Effective mass along ∇x from the ground state's density, in an orthorhombic lattice with space group Pccn

In the infinite continuum, H = −∇² + (∇²√ρ)/√ρ has ground state √ρ, where

ρ = 1 − 0.6 C₁ − 0.6 C₂ + 0.6 C₃
C₁ = sin x sin y
C₂ = cos x cos y cos z
C₃ = sin 2x cos y sin z

The coordinates are the phases of the reciprocal basis vectors, in which ∇² = ∂x² + 1.5∂y² + 2∂z². For small k along ∇x the lowest band is φ|k|². Bound φ = m/m*, which is also a mean-field condensate's superfluid fraction at this density.

Bounds are rounded outwards (lower ones down, upper ones up). Percentages come from the printed numbers.

For periodic u, the state √ρ exp(iκ(x + u)) has energy κ²J, where J = ⟨ρ|∇(x + u)|²⟩ is a mean over the cell. The best u is exact to order κ², so φ = min J. Subdividing the cell proves 0.15 ≤ ρ ≤ 1.85, so φ ≥ 0.15. By Cauchy–Schwarz, any conserved current also gives a lower bound. A uniform one gives φ ≥ 1/⟨1/ρ⟩ ≥ 0.77, and straight streamlines (Leggett) the mean of each line's harmonic mean, φ ≥ 0.77. At fixed x, ρ averages to 1, so no u(x) improves on φ ≤ 1.

Any u has a residual r = ∇·ρ∇(x + u), and correcting it would lower J by exactly ⟨r (−∇·ρ∇)⁻¹ r⟩. Replacing ρ there by its extremes puts the minimum between J − R/0.15 and J − R/1.85, where R = ⟨r (−∇²)⁻¹ r⟩. These 19 waves are needed, with −∇²f = tf:

wave | t | mean square
f₁ = cos x sin y | 2.5 | 1/4
f₂ = sin x cos y cos z | 4.5 | 1/8
f₃ = cos 2x cos y sin z | 7.5 | 1/8
f₄ = sin 2x | 4 | 1/2
f₅ = sin 2y cos z | 8 | 1/4
f₆ = sin x sin 2y sin z | 9 | 1/8
f₇ = cos x sin 2z | 9 | 1/4
f₈ = sin 2x cos 2y | 10 | 1/4
f₉ = cos 2x sin 2y cos z | 12 | 1/8
f₁₀ = sin 2x cos 2z | 12 | 1/4
f₁₁ = cos x cos 2y sin 2z | 15 | 1/8
f₁₂ = sin 4x | 16 | 1/2
f₁₃ = sin 3x sin 2y sin z | 17 | 1/8
f₁₄ = cos 3x sin 2z | 17 | 1/4
f₁₅ = sin 2x cos 2y cos 2z | 18 | 1/8
f₁₆ = sin 4x cos 2y | 22 | 1/4
f₁₇ = cos 3x cos 2y sin 2z | 23 | 1/8
f₁₈ = sin 4x cos 2z | 24 | 1/4
f₁₉ = sin 4x cos 2y cos 2z | 30 | 1/8

∇x·∇C₁ = f₁, ∇x·∇C₂ = −f₂ and ∇x·∇C₃ = 2 f₃. So u = 0 has r = −0.6 f₁ + 0.6 f₂ + 1.2 f₃ and R = 0.6²×(1/4)/2.5 + 0.6²×(1/8)/4.5 + 1.2²×(1/8)/7.5 ≈ 0.07000, giving 0.533 ≤ φ ≤ 0.963, which gains nothing from below. Next vary u in f₁, f₂ and f₃.

−∇·(C₁∇f₁) = (1/2) f₄ − (5/4) f₈
−∇·(C₂∇f₁) = (3/4) f₅ + (5/4) f₉
−∇·(C₃∇f₁) = (1/2) f₆ + (3/2) f₁₃
−∇·(C₁∇f₂) = (5/4) f₅ − (7/4) f₉
−∇·(C₂∇f₂) = (1/4) f₄ + (5/8) f₈ + (3/4) f₁₀ + (9/8) f₁₅
−∇·(C₃∇f₂) = (3/8) f₇ + (3/4) f₁₁ − (7/8) f₁₄ − (5/4) f₁₇
−∇·(C₁∇f₃) = −(7/4) f₆ + (11/4) f₁₃
−∇·(C₂∇f₃) = (3/4) f₇ + (9/8) f₁₁ + (5/4) f₁₄ + (13/8) f₁₇
−∇·(C₃∇f₃) = f₁₂ + (11/8) f₁₆ − (3/2) f₁₈ − (15/8) f₁₉

With coefficients c₁, c₂ and c₃, J = 1 + 0.3 c₁ − 0.15 c₂ − 0.3 c₃ + 0.625 c₁² + 0.5625 c₂² + 0.9375 c₃². Near its minimum, u = −0.24 f₁ + 0.13 f₂ + 0.16 f₃ has J ≈ 0.9300 and
r = 0.015 f₂ − 0.0525 f₄ − 0.0105 f₅ − 0.096 f₆ + 0.04275 f₇ + 0.22875 f₈ − 0.3165 f₉ + 0.0585 f₁₀ + 0.0495 f₁₁ − 0.096 f₁₂ + 0.48 f₁₃ + 0.18825 f₁₄ + 0.08775 f₁₅ − 0.132 f₁₆ + 0.2535 f₁₇ + 0.144 f₁₈ + 0.18 f₁₉.
Then R ≈ 0.00643 (its largest parts being 26% from f₁₃, 20% from f₈ and 16% from f₉), so 0.887 ≤ φ ≤ 0.927. The best u has the symmetry of ∇x·∇ρ, and all such waves up to a cutoff give:

symmetrized waves in u | J ≤ | φ ≥ | φ ≤ | width/(1 − φ) | time
5 with t ≤ 7.5 | 0.930 | 0.888 | 0.927 | 50% | 1 ms
11 with t ≤ 10.5 | 0.929 | 0.895 | 0.926 | 39% | 0.8 ms
27 with t ≤ 19.5 | 0.924 | 0.912 | 0.923 | 14% | 0.9 ms
60 with t ≤ 34.5 | 0.9222 | 0.9191 | 0.9219 | 3.6% | 1 ms
132 with t ≤ 57 | 0.92159 | 0.92104 | 0.92154 | 0.64% | 4 ms
292 with t ≤ 98 | 0.921476 | 0.921398 | 0.921470 | 0.092% | 7 ms
476 with t ≤ 135.5 | 0.921462 | 0.921442 | 0.921460 | 0.023% | 13 ms

So 1.085234 ≤ m*/m ≤ 1.085256. Second order in ρ − 1 gives 1 − 0.07000, which is provably too high, by about 11% of 1 − φ. Along ∇y, φ lies in [0.9124, 0.9125], so that direction is heavier. Along ∇z, φ lies in [0.9639, 0.9640], so that direction is lighter.

Changing the modulation gives:

ρ | second order | certified φ
1 − 0.3 C₁ − 0.3 C₂ + 0.3 C₃ | 0.9825 | [0.9820, 0.9821]
1 − 0.6 C₂ + 0.6 C₃ | 0.9660 | [0.9635, 0.9636]
1 − 0.6 C₁ + 0.6 C₃ | 0.9400 | [0.9348, 0.9349]
1 − 0.6 C₁ − 0.6 C₂ | 0.9540 | [0.9506, 0.9507]